Boundary terms in a cluster bound for the spinless t–V model on a chain with four-rings and four sites per cell at n = 1/2

Spinless fermions move on an infinite one-dimensional lattice with sites A, B, C and D in each cell. Each cell's bonds, with the far end's cell offset in brackets, are of five types:
  α: A–C
  β: B–D
  γ: C–D
  δ: A–D(1), D–A(1)
  ζ: C–C(1)
Coordination numbers are 3 for A, 1 for B, and 4 for C and D.

  H = Σ_bonds [−t T_ij + V q_i q_j],

with T_ij = c†_i c_j + h.c. and q_i = n_i − ½. Here t = 1 and V = 2. There are n = 1/2 fermions per site, or 2 per cell, and e is the ground-state energy per site.

Take the cluster A0 B0 C0 D0 A1 C1 D1, with sites numbered 1 to 7 in that order. Sites are named by position, so B1 is site B of cell 1. Which equalities between the means of equivalent operators raise its lower bound on e most, starting from equal weights?

Bounds are rounded outwards (lower ones down, upper ones up). Gaps and percentages come from the printed numbers.

Averaging a ground state over the lattice's symmetries keeps its energy and gives equivalent terms equal means. So if a cluster operator h has the same total coefficient, for each type of term, as one cell of H, then 4e = ⟨h⟩, which is at least the lowest level λ of h over all sectors of particle number. Particle–hole symmetry makes a chemical potential unnecessary. A cluster's means refer to the lowest state of h, or to a mixture if there are several. The cluster has the bonds α 13 56, β 24, γ 34 67, δ 17 45, ζ 36. Equal weights give
  h = −0.5(T_13 + T_34 + T_56 + T_67) − (T_17 + T_24 + T_36 + T_45) + (q_1 q_3 + q_3 q_4 + q_5 q_6 + q_6 q_7) + 2(q_1 q_7 + q_2 q_4 + q_3 q_6 + q_4 q_5),
and e ≥ −1.2964. The largest sector has 35 states. Some of the means that should agree are (uncertified)
  T_13 0.033, T_56 0.179;
  q_1 q_3 −0.068, q_5 q_6 −0.091;
  T_34 0.057, T_67 0.021;
  T_17 0.952, T_45 0.582;
  q_1 q_7 −0.248, q_4 q_5 −0.161.

Upper bounds come from trial states. Uncorrelated sites, filled at random, have energy 0. A Hartree–Fock state in a doubled cell (densities that differ by up to 0.84 on equivalent sites) gives e ≤ −1.0210. Matrix-product states of bond dimension 16 and 40 give e ≤ −1.0244 and −1.0247. A gap is the distance from a lower bound to −1.0247, relative to the energy 1.0247 gained over the uncorrelated sites.

If operators F and G are equivalent in the lattice, a multiple of F − G may be added to h, and the best one forces ⟨F⟩ = ⟨G⟩. For the five types of operator whose means disagree most, among simple ones on up to three orbitals, imposing just the most violated relation gives
  T_17 − T_45, with mean 0.370: e ≥ −1.2603;
  T_56 − T_13, with mean 0.146: e ≥ −1.2932;
  q_4 q_5 − q_1 q_7, with mean 0.087: e ≥ −1.2545;
  q_3 T_16 − q_6 T_35, with mean 0.052: e ≥ −1.2932;
  T_34 − T_67, with mean 0.036: e ≥ −1.2962.
Each step below makes such trials and keeps the best, reoptimizing all coefficients. An arrow is a translation, and ~ another symmetry.
step | F | G | their sites | ⟨F⟩, ⟨G⟩ before | both after | lower bound | its rise as a share of the starting gap
1 | q_4 q_5 | q_1 q_7 | D0 A1 ~ A0 D1 | −0.161, −0.248 | −0.215 | −1.2545 | 15%
2 | T_17 | T_45 | A0 D1 ~ D0 A1 | 0.875, 0.692 | 0.787 | −1.2430 | 4.2%
3 | q_3 q_4 | q_6 q_7 | C0 D0 → C1 D1 | −0.073, −0.097 | −0.082 | −1.2408 | 0.8%
4 | q_1 T_46 | q_5 T_37 | A0 D0 C1 ~ A1 C0 D1 | −0.016, −0.039 | −0.025 | −1.2398 | 0.4%
5 | T_67 | T_34 | C1 D1 → C0 D0 | 0.086, 0.032 | 0.045 | −1.2393 | 0.2%
6 | T_13 | T_56 | A0 C0 → A1 C1 | 0.164, 0.137 | 0.148 | −1.2386 | 0.3%
7 | q_5 q_6 | q_1 q_3 | A1 C1 → A0 C0 | −0.092, −0.098 | −0.094 | −1.2383 | 0.1%

Step 4 brings in operators that h did not contain. Rounded to three decimals, the final certificate adds to h
  2.236(q_4 q_5 − q_1 q_7) + 0.785(T_17 − T_45) + 0.424(q_3 q_4 − q_6 q_7) − 0.152(q_1 T_46 − q_5 T_37) + 0.283(T_67 − T_34) + 0.286(T_13 − T_56) + 0.469(q_5 q_6 − q_1 q_3).
With 0, 1, 2, … fermions the lowest levels are about 3.00, −2.55, −4.82, −4.953, −4.953, −4.82, −2.55, 3.00. The proved minimum gives e ≥ −4.9529/4 ≥ −1.2383.

Optimizing the weights of H's terms imposes 6 relations and gives −1.2383. Whole families add to that:
family | more relations | lower bound | share of that gap closed
+ q_k T_ij | 12 | −1.2382 | 0.05%
+ the families on up to two orbitals together | 3 | −1.2382 | 0.05%
+ the families on up to three orbitals together | 15 | −1.2382 | 0.05%
The single family's largest mismatch at the optimized weights is q_7 T_46 0.022 against q_4 T_37 0.016.
The family q_i q_j, with three relations, gains next to nothing alone and has no row. The last row took <0.1 s from a warm start, and the seven chosen relations reach 99.8% of its gain over their starting point.

The gap 0.2135 of the best bound splits among the terms of H by the difference of their uncertified means:
term | coefficient per site | mean in the bound | in the best trial state | part of the gap
T_ij on α bonds | −0.25 | 0.14686 | 0.35562 | −0.0522
q_i q_j on α bonds | 0.5 | −0.09393 | −0.19597 | −0.0510
T_ij on β bonds | −0.25 | 0.41841 | 0.53666 | −0.0296
q_i q_j on β bonds | 0.5 | −0.13079 | −0.21492 | −0.0421
T_ij on γ bonds | −0.25 | 0.04269 | 0.21343 | −0.0427
q_i q_j on γ bonds | 0.5 | −0.07748 | −0.15376 | −0.0381
T_ij on δ bonds | −0.5 | 0.79312 | 0.29072 | 0.2512
q_i q_j on δ bonds | 1 | −0.21542 | −0.16467 | 0.0508
T_ij on ζ bonds | −0.25 | 0.82781 | 0.26447 | 0.1408
q_i q_j on ζ bonds | 0.5 | −0.23226 | −0.17975 | 0.0263
These approximate parts add up to 0.2134.

Result: −1.2382 ≤ e ≤ −1.0247, a gap of 21%. The lower bound comes from adding the family q_k T_ij, by a separate certificate that is not shown.